Envelope bounds from Coulomb and oscillator tangents

(a) A particle in three dimensions has H = −∇² + V with V = 2r² + 8√(r² + 4) (ħ²/2m = 1). E(n, ℓ) is the level with n radial nodes and angular momentum ℓ. Enclose E(0, 0), E(0, 8) and E(1, 0).
(b) As in (a), with V = 4r² + 8√(r² + 4).
(c) As in (a), with V = 8r² + 8√(r² + 4).

Bounds are rounded outwards (lower ones down, upper ones up). Percentage gaps come from the rounded numbers as printed.

(a) Here V′ = 4r + 8r/√(r² + 4), and
  (r²V′)′ = 16r²(r² + 6)/(r² + 4)^(3/2) + 12r² ≥ 0
  (V′/r)′ = −8r/(r² + 4)^(3/2) ≤ 0
So V is convex in −1/r and concave in r². It lies above each tangent A − Z/r, with levels A − Z²/(2n + 2ℓ + 2)², and below each tangent B + ω²r², with levels B + ω(4n + 2ℓ + 3).

E(0, 0). The best Coulomb contact solves r³V′ = 2, near r = 0.712. At r = 2/3, Z = r²V′ = 32/27 + 16√10/45 and A = V + rV′ = 8/3 + 88√10/15, so E ≥ 8/3 + 88√10/15 − (16/27 + 8√10/45)² > 19.88. For the oscillator r³V′ = 9/2 near 0.875. At r = 4/5, ω² = V′/(2r) = 2 + 10√29/29 and B = V − rV′/2 = 432√29/145, so E ≤ 432√29/145 + 3√(2 + 10√29/29) < 21.94.

E(0, 8). The best Coulomb contact solves r³V′ = 162, near r = 2.22. At r = 9/4, Z = r²V′ = 729/16 + 729√145/290 and A = V + rV′ = 243/8 + 452√145/145, so E ≥ 243/8 + 452√145/145 − (81/32 + 81√145/580)² > 50.16. For the oscillator r³V′ = 361/2 near 2.28. At r = 7/3, ω² = V′/(2r) = 2 + 12√85/85 and B = V − rV′/2 = 484√85/255, so E ≤ 484√85/255 + 19√(2 + 12√85/85) < 52.03.

E(1, 0). The best Coulomb contact solves r³V′ = 8, near r = 1.01. At r = 1, Z = r²V′ = 4 + 8√5/5 and A = V + rV′ = 6 + 48√5/5, so E ≥ 6 + 48√5/5 − (1 + 2√5/5)² > 23.87. For the oscillator r³V′ = 49/2 near 1.35. At r = 4/3, ω² = V′/(2r) = 2 + 6√13/13 and B = V − rV′/2 = 176√13/39, so E ≤ 176√13/39 + 7√(2 + 6√13/13) < 29.68.

The bounds, and their gap as a share of the state's kinetic energy, are
level | lower | upper | numerical (uncertified) | kinetic energy (uncertified) | gap
E(0, 0) | 19.88 | 21.94 | 21.899 | 2.91 | 71%
E(0, 8) | 50.16 | 52.03 | 51.920 | 17.2 | 11%
E(1, 0) | 23.87 | 29.68 | 29.544 | 6.59 | 88%

(b) Here V′ = 8r + 8r/√(r² + 4), and
  (r²V′)′ = 16r²(r² + 6)/(r² + 4)^(3/2) + 24r² ≥ 0
  (V′/r)′ = −8r/(r² + 4)^(3/2) ≤ 0
So V is convex in −1/r and concave in r².

E(0, 0). The best Coulomb contact solves r³V′ = 2, near r = 0.642. At r = 2/3, Z = r²V′ = 64/27 + 16√10/45 and A = V + rV′ = 16/3 + 88√10/15, so E ≥ 16/3 + 88√10/15 − (32/27 + 8√10/45)² > 20.8. For the oscillator r³V′ = 9/2 near 0.787. At r = 3/4, ω² = V′/(2r) = 4 + 16√73/73 and B = V − rV′/2 = 137√73/73, so E ≤ 137√73/73 + 3√(4 + 16√73/73) < 23.4.

E(0, 8). The best Coulomb contact solves r³V′ = 162, near r = 1.97. At r = 2, Z = r²V′ = 64 + 16√2 and A = V + rV′ = 48 + 24√2, so E ≥ 48 + 24√2 − (32/9 + 8√2/9)² > 58.7. For the oscillator r³V′ = 361/2 near 2.02. At r = 2, ω² = V′/(2r) = 4 + √2 and B = V − rV′/2 = 12√2, so E ≤ 12√2 + 19√(4 + √2) < 61.2.

E(1, 0). The best Coulomb contact solves r³V′ = 8, near r = 0.910. At r = 5/6, Z = r²V′ = 2375/351 and A = V + rV′ = 367/13, so E ≥ 367/13 − (2375/1404)² > 25.3. For the oscillator r³V′ = 49/2 near 1.21. At r = 5/4, ω² = V′/(2r) = 4 + 16√89/89 and B = V − rV′/2 = 153√89/89, so E ≤ 153√89/89 + 7√(4 + 16√89/89) < 33.0.

The bounds, and their gap as a share of the state's kinetic energy, are
level | lower | upper | numerical (uncertified) | kinetic energy (uncertified) | gap
E(0, 0) | 20.8 | 23.4 | 23.28 | 3.61 | 72%
E(0, 8) | 58.7 | 61.2 | 61.11 | 22.0 | 11%
E(1, 0) | 25.3 | 33.0 | 32.84 | 8.29 | 93%

(c) Here V′ = 16r + 8r/√(r² + 4), and
  (r²V′)′ = 16r²(r² + 6)/(r² + 4)^(3/2) + 48r² ≥ 0
  (V′/r)′ = −8r/(r² + 4)^(3/2) ≤ 0
So V is convex in −1/r and concave in r².

E(0, 0). The best Coulomb contact solves r³V′ = 2, near r = 0.563. At r = 3/5, Z = r²V′ = 432/125 + 216√109/2725 and A = V + rV′ = 216/25 + 944√109/545, so E ≥ 216/25 + 944√109/545 − (216/125 + 108√109/2725)² > 22.1. For the oscillator r³V′ = 9/2 near 0.691. At r = 2/3, ω² = V′/(2r) = 8 + 3√10/5 and B = V − rV′/2 = 76√10/15, so E ≤ 76√10/15 + 3√(8 + 3√10/5) < 25.5.

E(0, 8). The best Coulomb contact solves r³V′ = 162, near r = 1.71. At r = 5/3, Z = r²V′ = 2000/27 + 1000√61/549 and A = V + rV′ = 200/3 + 688√61/183, so E ≥ 200/3 + 688√61/183 − (1000/243 + 500√61/4941)² > 71.9. For the oscillator r³V′ = 361/2 near 1.76. At r = 7/4, ω² = V′/(2r) = 8 + 16√113/113 and B = V − rV′/2 = 177√113/113, so E ≤ 177√113/113 + 19√(8 + 16√113/113) < 75.3.

E(1, 0). The best Coulomb contact solves r³V′ = 8, near r = 0.798. At r = 3/4, Z = r²V′ = 27/4 + 27√73/146 and A = V + rV′ = 27/2 + 164√73/73, so E ≥ 27/2 + 164√73/73 − (27/16 + 27√73/584)² > 28.3. For the oscillator r³V′ = 49/2 near 1.06. At r = 1, ω² = V′/(2r) = 8 + 4√5/5 and B = V − rV′/2 = 36√5/5, so E ≤ 36√5/5 + 7√(8 + 4√5/5) < 38.1.

The bounds, and their gap as a share of the state's kinetic energy, are
level | lower | upper | numerical (uncertified) | kinetic energy (uncertified) | gap
E(0, 0) | 22.1 | 25.5 | 25.44 | 4.70 | 72%
E(0, 8) | 71.9 | 75.3 | 75.18 | 29.3 | 12%
E(1, 0) | 28.3 | 38.1 | 37.94 | 10.9 | 90%